Can H₁₁¹⁰⁺ as a centred pentagonal antiprism hold together at any size?

Nucleus 1 (charge 1) is at (0,0,0); nuclei 2–6 (charge 1) are at height z = a, 0.85a from the z axis, at azimuths 0°, 72°, …, 288°; nuclei 7–11 (charge 1) are at height z = −a, 0.85a from the z axis, at azimuths 36°, 108°, …, 324°. They are held fixed. An electron in ℝ³, at distances r₁, …, r₁₁ from them, has H = −½Δ − 1/r₁ − … − 1/r₁₁ in atomic units. Does its ground energy E(a), plus the nuclear repulsion, ever fall below hydrogen's −0.5? If the charges are multiplied by t, below which t* does some size fall under the scaled atom's −0.5t²?

Bounds are rounded outwards (lower ones down, upper ones up), with coefficients of −1/a² rounded up and sizes after "up to" rounded down. The gap comes from the printed bounds.

The point group D₅d makes the sites within {2–11} equivalent. The repulsion is u/a with u = 10/0.999 + 10/1.31 + 10/1.62 + 10/2.07 + 10/2.43 + 5/2.62, which with exact distances is between 34.6 and 34.7. So H₁₁¹⁰⁺ can be bound only where B = a(−0.5 − E) exceeds u.

Large a. For any vector field F, ‖∇ψ + Fψ‖² ≥ 0 shows that E is above the least value of W = potential + ½div F − ½F². Take F radial, of size Z(1 − r²/(0.49a)²), within 0.49a of each nucleus Z, and zero elsewhere. There the other charges Z′, at distances xa, attract by at most Φ/a + Gr/a², with Φ = Σ Z′/x and G = Σ Z′/(x(x − 0.49)). So W ≥ −Z²/2 − Φ/a − Gr/a² + (Z²r²/2 − 2Zr)/(0.49a)². Minimizing over r leaves −Z²/2 − Φ/a − (2 + 0.2401G/Z)²/(0.4802a²). Outside, W is harmonic, and it jumps up on leaving a sphere, so it is no lower. With exact distances and Φ and G rounded up, E is above the least of these:
site 1: Φ = 10/1.31 ≈ 7.62 and G = 10/(1.31×0.822) ≈ 9.27, giving −0.5 − 7.62/a − 37.2/a²;
site 2: Φ = 2/0.999 + 1/1.31 + 2/1.62 + 2/2.07 + 2/2.43 + 1/2.62 ≈ 6.18 and G = 2/(0.999×0.509) + 1/(1.31×0.822) + 2/(1.62×1.13) + 2/(2.07×1.58) + 2/(2.43×1.94) + 1/(2.62×2.13) ≈ 7.18, giving −0.5 − 6.18/a − 28.9/a².

Small a. E rises with a (Lieb–Simon) from the united atom's −60.5, so B ≤ u up to a = 34.6/60 ≥ 0.57. Birman–Schwinger floors carry that on. They keep one shell of Sturmians a site, and overstate the attraction by giving all later shells the next one's strength, 1/2:
E(0.57) ≥ −19.3 covers a ≤ 34.6/18.8, so up to 1.8.
From 1.8 on, the large-a formula gives B ≤ 28.3 ≤ 34.6. So no size of this H₁₁¹⁰⁺ is bound. It takes one step with one shell (10 ms) and one step with 2 shells (20 ms).

Charges times t, at size a/t, have t² times the energy and t³ times the repulsion, so t* = sup B/u. (Below it the cluster beats one atom and bare nuclei, though it may still break up in other ways.) The floors below use 16 shells, or where starred Neumann bracketing with a sphere around each nucleus. Between rows E rises, and a²E lies above its chord, being a minimum of functions linear in a. That gives a ceiling on B throughout the stretch from the row before. The last column, from Gaussians, is uncertified.
a | E ≥ | B ≤ | B ≤, throughout | B ≈
0.5 | −13.78 | 6.64 | 6.89 | 6.64
1 | −7.884 | 7.39 | 7.39 | 7.38
1.5 | −5.581 | 7.63 | 7.63 | 7.62
2 | −4.348 | 7.70 | 7.70 | 7.69
2.5 | −3.583 | 7.71 | 7.72 | 7.70
3 | −3.065 | 7.70 | 7.72 | 7.68
4 | −2.419 | 7.68 | 7.73 | 7.64
5 | −2.039 | 7.70 | 7.72 | 7.63
6 | −1.793 | 7.76 | 7.77 | 7.62
8 | −1.506 | 8.05 | 8.05 | 7.62
10 | −1.361 | 8.61 | 8.61 | 7.62
12 | −1.294 | 9.53 | 9.53 | 7.62
15 | −1.168* | 10.02 | 10.02 | 7.62
20 | −0.9740 (large-a formula) | 9.48 | 10.03 | 7.62
Beyond 20, the large-a formula gives B ≤ 9.48. At a = 2.5 a Sturmian trial function has E ≤ −3.577, so B reaches 7.69. The ceiling 10.03 comes from 15 ≤ a ≤ 20, where B is really about 7.62, so most of the slack there is in the floors. So 7.69/34.7 ≤ t* ≤ 10.03/34.6, or t* is in [0.221, 0.290], a gap of 31% of the lower end.